Mean-field theory and entanglement in a compass model in a field on a star with three arms

Each site has a spin ½ with Pauli matrices X, Y, Z, and a string is a product of these. Is the lowest energy of a product of single-site states also a lower bound on the lowest eigenvalue E₀?
  (a) H = −3Y₁Y₂ − 3Z₁Z₃ − 3X₁X₄ − X₁ − X₂ − X₃ − X₄
  (b) H = −4Z₁Z₂ − 4Y₁Y₃ − 4X₁X₄ − X₁ − X₂ − X₃ − X₄ − Z₁ − Z₂ − Z₃ − Z₄

Bounds are rounded outwards (lower ones down, upper ones up). Percentages come from the rounded numbers as printed.

(a) Such a product, with Bloch vectors (xᵢ, yᵢ, zᵢ), has the energy E = −3y₁y₂ − 3z₁z₃ − 3x₁x₄ − x₁ − x₂ − x₃ − x₄. Each vector has length at most 1, so with one Lagrange multiplier for each site,
  L = 6(x₁² + y₁² + z₁²) + 2(x₂² + y₂²) + 2(x₃² + z₃²) + 4x₄² ≤ 14,
and completing the squares gives
  2E + L + 31/15 = (1/2)(2x₂ − 1)² + (1/2)(2x₃ − 1)² + (3/2)(2y₁ − y₂)² + (1/2)y₂² + (3/2)(2z₁ − z₃)² + (1/2)z₃² + (1/4)(−3x₁ + 4x₄ − 1)² + (1/60)(15x₁ − 7)².
So every product of single-site states, and every mixture of them, has E ≥ −(14 + 31/15)/2 = −241/30 ≥ −8.0334.

Now allow entanglement, and take these blocks side by side (unnormalized, with Z = 1 on ↑):
  2|↑↑↑⟩ + |↑↑↓⟩ + 3|↑↓↑⟩ + 2|↑↓↓⟩ + 2|↓↑↑⟩ + 3|↓↑↓⟩ + |↓↓↑⟩ + 2|↓↓↓⟩ on sites 1, 2 and 3, with ⟨X₁⟩ = 7/9, ⟨X₂⟩ = ⟨X₃⟩ = 8/9, ⟨Y₁Y₂⟩ = ⟨Z₁Z₃⟩ = 4/9
  |↑⟩ + |↓⟩ on site 4, with ⟨X₄⟩ = 1
A term's mean is the product of its parts' means in the blocks. This gives ⟨H⟩ = −3·(4/9) − 3·(4/9) − 3·(7/9) − 7/9 − 8/9 − 8/9 − 1 = −77/9 ≤ −8.5555. That is 6.5% deeper than the bound on products. So mean-field theory gives no lower bound, and every ground state is entangled.

On any set of mutually anticommuting strings P, Σ⟨P⟩² ≤ 1, because the operator Σ⟨P⟩P has the mean Σ⟨P⟩² and squares to that same number. These inequalities can be added with weights. The weighted sets
  3 × {Y₁Y₂, X₂}
  4 × {Y₁Y₂, Z₁Z₃, X₁}
  3 × {Z₁Z₃, X₃}
  3 × {X₄}
  11 × {Y₁Y₂, Z₁Z₃, X₁X₄}
add up to 18⟨Y₁Y₂⟩² + 18⟨Z₁Z₃⟩² + 11⟨X₁X₄⟩² + 4⟨X₁⟩² + 3⟨X₂⟩² + 3⟨X₃⟩² + 3⟨X₄⟩² ≤ 24. By Cauchy–Schwarz, with each squared coupling divided by its coefficient in that sum,
  ⟨H⟩² ≤ 24·(9/18 + 9/18 + 9/11 + 1/4 + 1/3 + 1/3 + 1/3) = 810/11,
so all states have ⟨H⟩ ≥ −8.5812.

Hence −8.5812 ≤ E₀ ≤ −8.5555, a gap of 0.30% of the trial energy's depth below the spectrum's mean (at 0). Numerically (uncertified) E₀ ≈ −8.5574, so the lower bound has 93% of the slack.

(b) Here E = −4z₁z₂ − 4y₁y₃ − 4x₁x₄ − x₁ − x₂ − x₃ − x₄ − z₁ − z₂ − z₃ − z₄. With
  L = 8(x₁² + y₁² + z₁²) + 4(x₂² + z₂²) + 3(x₃² + y₃² + z₃²) + 4(x₄² + z₄²) ≤ 19,
we have
  2E + L + 11/3 = 2(2y₁ − y₃)² + y₃² + (1/3)(3x₃ − 1)² + (1/3)(3z₃ − 1)² + (1/4)(4x₂ − 1)² + (1/4)(4z₄ − 1)² + (1/4)(−4x₁ + 4x₄ − 1)² + (2x₁ − 1)² + (1/4)(−4z₁ + 4z₂ − 1)² + (2z₁ − 1)².
So every product of single-site states has E ≥ −(19 + 11/3)/2 = −34/3 ≥ −11.3334.

Now allow entanglement, and take these blocks side by side:
  7|↑↑↑⟩ + 4|↑↑↓⟩ + |↑↓↑⟩ + |↑↓↓⟩ + 4|↓↑↑⟩ + 2|↓↓↑⟩ on sites 1, 2 and 3, with ⟨X₁⟩ = 20/29, ⟨Z₁⟩ = 47/87, ⟨X₂⟩ = 38/87, ⟨Z₂⟩ = 25/29, ⟨X₃⟩ = 2/3, ⟨Z₃⟩ = 53/87, ⟨Y₁Y₃⟩ = 12/29, ⟨Z₁Z₂⟩ = 17/29
  4|↑⟩ + 3|↓⟩ on site 4, with ⟨X₄⟩ = 24/25, ⟨Z₄⟩ = 7/25
This gives ⟨H⟩ = −4·(17/29) − 4·(12/29) − 4·(20/29)·(24/25) − 20/29 − 38/87 − 2/3 − 24/25 − 47/87 − 25/29 − 53/87 − 7/25 ≤ −11.6928. That is 3.2% deeper than the bound on products, so the ground state is entangled.

The weighted sets
  1 × {X₂, Z₂}
  1 × {Z₁Z₂, Y₁Y₃, X₁}
  1 × {Y₁Y₃, X₃, Z₃}
  3 × {Z₁Z₂, Y₁Y₃, X₁X₄}
  1 × {Y₁Y₃, X₁X₄, Z₁}
  1 × {X₄, Z₄}
add up to 4⟨Z₁Z₂⟩² + 6⟨Y₁Y₃⟩² + 4⟨X₁X₄⟩² + ⟨X₁⟩² + ⟨X₂⟩² + ⟨X₃⟩² + ⟨X₄⟩² + ⟨Z₁⟩² + ⟨Z₂⟩² + ⟨Z₃⟩² + ⟨Z₄⟩² ≤ 8. By Cauchy–Schwarz,
  ⟨H⟩² ≤ 8·(16/4 + 16/6 + 16/4 + 1 + 1 + 1 + 1 + 1 + 1 + 1 + 1) = 448/3,
so all states have ⟨H⟩ ≥ −8√21/3 ≥ −12.2203.

Hence −12.2203 ≤ E₀ ≤ −11.6928, a gap of 4.5% of the trial energy's depth below the spectrum's mean (at 0). Numerically E₀ ≈ −11.8166, so the lower bound has 77% of the slack.